Contact forces on a line: energy bounds for AABB and AAABB with masses 1 : 2

Particles on a continuous line, at zero total momentum, have H = Σpᵢ²/2mᵢ − Σgᵢⱼ δ(xᵢ − xⱼ), with ħ = 1, masses m_A = 1 and m_B = 2, and couplings g_AA = 1, g_AB = 1 and g_BB = 0. Like particles are bosons. Bound the bottom E of the spectrum of AABB and AAABB, and test its stability.

Bounds given as decimals are rounded outwards (lower ones down, upper ones up), and decimal values of ε down. Percentages come from the printed numbers.

Pairs. If the kinetic energy is shared out as Σaᵢⱼpᵢⱼ², with pᵢⱼ conjugate to xᵢ − xⱼ, each attractive pair contributes at least −g²/4a. With μ the reduced mass, the naive a = 1/[2μ(N − 1)], for N particles, drops the pairs' overall motion, and Hall and Post's a = (mᵢ + mⱼ)/(2μΣm) does not. Their optimized version also mixes spectators' momenta into each pᵢⱼ (particles are numbered alphabetically). Percentages are gaps to the best upper bound, relative to its size.
For AABB, the attractive pairs AA and AB get a = (1/3, 1/4) and E ≥ −3/4 + 4 × (−1) = −19/4 (100%), or a = (1/3, 3/8) and E ≥ −3/4 + 4 × (−2/3) = −41/12 (44%). With p₁₂ = (p₁ − p₂)/2 and p₁₃ = (p₁ − p₃)/2 − (7/134)p₂ + (2/67)p₄, the shares can be a = (0.45706, 0.44507), rounded down, and E ≥ −2.794 (18%).
For AAABB, the attractive pairs AA and AB get a = (1/4, 3/16) and E ≥ 3 × (−1) + 6 × (−4/3) = −11 (114%), or a = (2/7, 9/28) and E ≥ 3 × (−7/8) + 6 × (−7/9) = −175/24 (42%). With p₁₂ = (p₁ − p₂)/2 and p₁₄ = (p₁ − p₄)/2 − (1/14)(p₂ + p₃) − (1/98)p₅, the shares can be a = (0.36429, 0.34725), rounded down, and E ≥ −6.379 (24%).

Orderings. Cut space into the orderings of the particles, and split each contact's g into shares y and y′ for the two orderings that meet there. In one ordering, give the particles numbers u that step up by y from left to right. Completing the squares |∂ᵢΨ + 2mᵢuᵢΨ|², with Σmu shifted to 0, absorbs those shares and leaves the energy ε = −2[Σmu² − (Σmu)²/Σm], so E ≥ min ε. One choice is y = g/2. Another is Barta's, 2mᵢuᵢ = −∂ᵢ ln ψ for ψ = exp(−Σκᵢⱼ|xᵢ − xⱼ|) with κ = μg, and then ε is ψ's local energy. Mirror images are counted together.
For AABB, κ = 1/2 (AA), 2/3 (AB) and 0 (BB).
ordering | ε for y = g/2 | 2mu from ψ | its ε
AABB | −7/4 | −11/6, −5/6, 4/3, 4/3 | −35/12
ABAB | −11/3 | −11/6, 0, 1/2, 4/3 | −9/4
ABBA | −1 | −11/6, 0, 0, 11/6 | −121/36
BAAB | −19/4 | −4/3, −1/2, 1/2, 4/3 | −41/36
Halving is limited by BAAB, where u = (0, 1/2, 1, 3/2) and E ≥ −2[23/4 − (9/2)²/6] = −19/4 (100%). Barta's choice is limited by ABBA, and gives E ≥ −121/36 (41%).
For AAABB, κ = 1/2 (AA), 2/3 (AB) and 0 (BB).
ordering | ε for y = g/2 | 2mu from ψ | its ε
AAABB | −31/7 | −7/3, −4/3, −1/3, 2, 2 | −17/3
AABAB | −47/7 | −7/3, −4/3, 2/3, 1, 2 | −47/9
AABBA | −19/7 | −7/3, −4/3, 2/3, 2/3, 7/3 | −59/9
ABAAB | −52/7 | −7/3, −2/3, 0, 1, 2 | −13/3
ABABA | −6 | −7/3, −2/3, 0, 2/3, 7/3 | −17/3
BAAAB | −9 | −2, −1, 0, 1, 2 | −3
Halving is limited by BAAAB, where u = (0, 1/2, 1, 3/2, 2) and E ≥ −2[23/2 − 7²/7] = −9 (75%). Barta's choice is limited by AABBA, and gives E ≥ −59/9 (27%).

Best shares. Maximizing min ε, with y + y′ ≥ g at each contact, is a convex problem, whose solution is rounded here. The last column compares its multipliers with the orderings' probabilities in the best one-term trial state, each rounded so that they add up to 1. For AABB:
ordering | y | ε | probability
AABB | 0.5, 0.65, 0 | −2.410 | 0.318 / 0.277
ABAB | 0.73, 0.35, 0.22 | −2.418 | 0.344 / 0.361
ABBA | 0.78, 0, 0.78 | −2.434 | 0.197 / 0.170
BAAB | 0.27, 0.5, 0.27 | −2.414 | 0.141 / 0.192
So E ≥ −2.434, and with six decimals in y, E ≥ −2.418 (1.8%, 0.06 s).
For AAABB:
ordering | y | ε | probability
AAABB | 0.5, 0.5, 0.606, 0 | −5.194 | 0.173 / 0.164
AABAB | 0.5, 0.683, 0.394, 0.152 | −5.194 | 0.199 / 0.198
AABBA | 0.5, 0.733, 0, 0.848 | −5.197 | 0.237 / 0.216
ABAAB | 0.776, 0.317, 0.5, 0.192 | −5.200 | 0.195 / 0.210
ABABA | 0.808, 0.267, 0.267, 0.808 | −5.193 | 0.121 / 0.115
BAAAB | 0.224, 0.5, 0.5, 0.224 | −5.194 | 0.075 / 0.097
So E ≥ −5.200, and with six decimals in y, E ≥ −5.196 (0.85%, 0.03 s).

Upper bounds. The state exp(−Σ c × gap between neighbours) is continuous if each rate c depends only on the two groups that the gap separates, and an ordering then has weight Π1/c, as does its mirror image.
For AABB, ψ has c = 11/6 (A|ABB), 4/3 (B|AAB), 8/3 (AA|BB) and 11/6 (AB|AB), and the weighted mean of its ε gives E ≤ −2.285. Rates (1.7, 1.6, 2.6, 2) give −2.356, and a sum of six such terms gives −2.376 (1.7 s).
For AAABB, ψ has c = 7/3 (A|AABB), 2 (B|AAAB), 11/3 (AA|ABB), 3 (AB|AAB) and 4 (BB|AAA), and the weighted mean of its ε gives E ≤ −5.032. Rates (2.2, 2.4, 3.5, 3.3, 4) give −5.126, and a sum of six such terms gives −5.152 (1.2 s).

Result. The same method bounds the fragments, whose energies are the break-up thresholds. For AABB, −2.418 ≤ E ≤ −2.376. The thresholds obey E(AAB) ≥ −1.223, E(ABB) ≥ −0.764, E(AB) + E(AB) ≥ −0.667 and E(BB) + E(AA) ≥ −0.250, so AABB is stable by at least 1.1. For AAABB, −5.196 ≤ E ≤ −5.152. The thresholds obey E(AAAB) ≥ −2.917, E(AABB) ≥ −2.418, E(AAB) + E(AB) ≥ −1.556 and E(ABB) + E(AA) ≥ −1.014, and the rest are no lower than the last, so AAABB is stable by at least 2.2.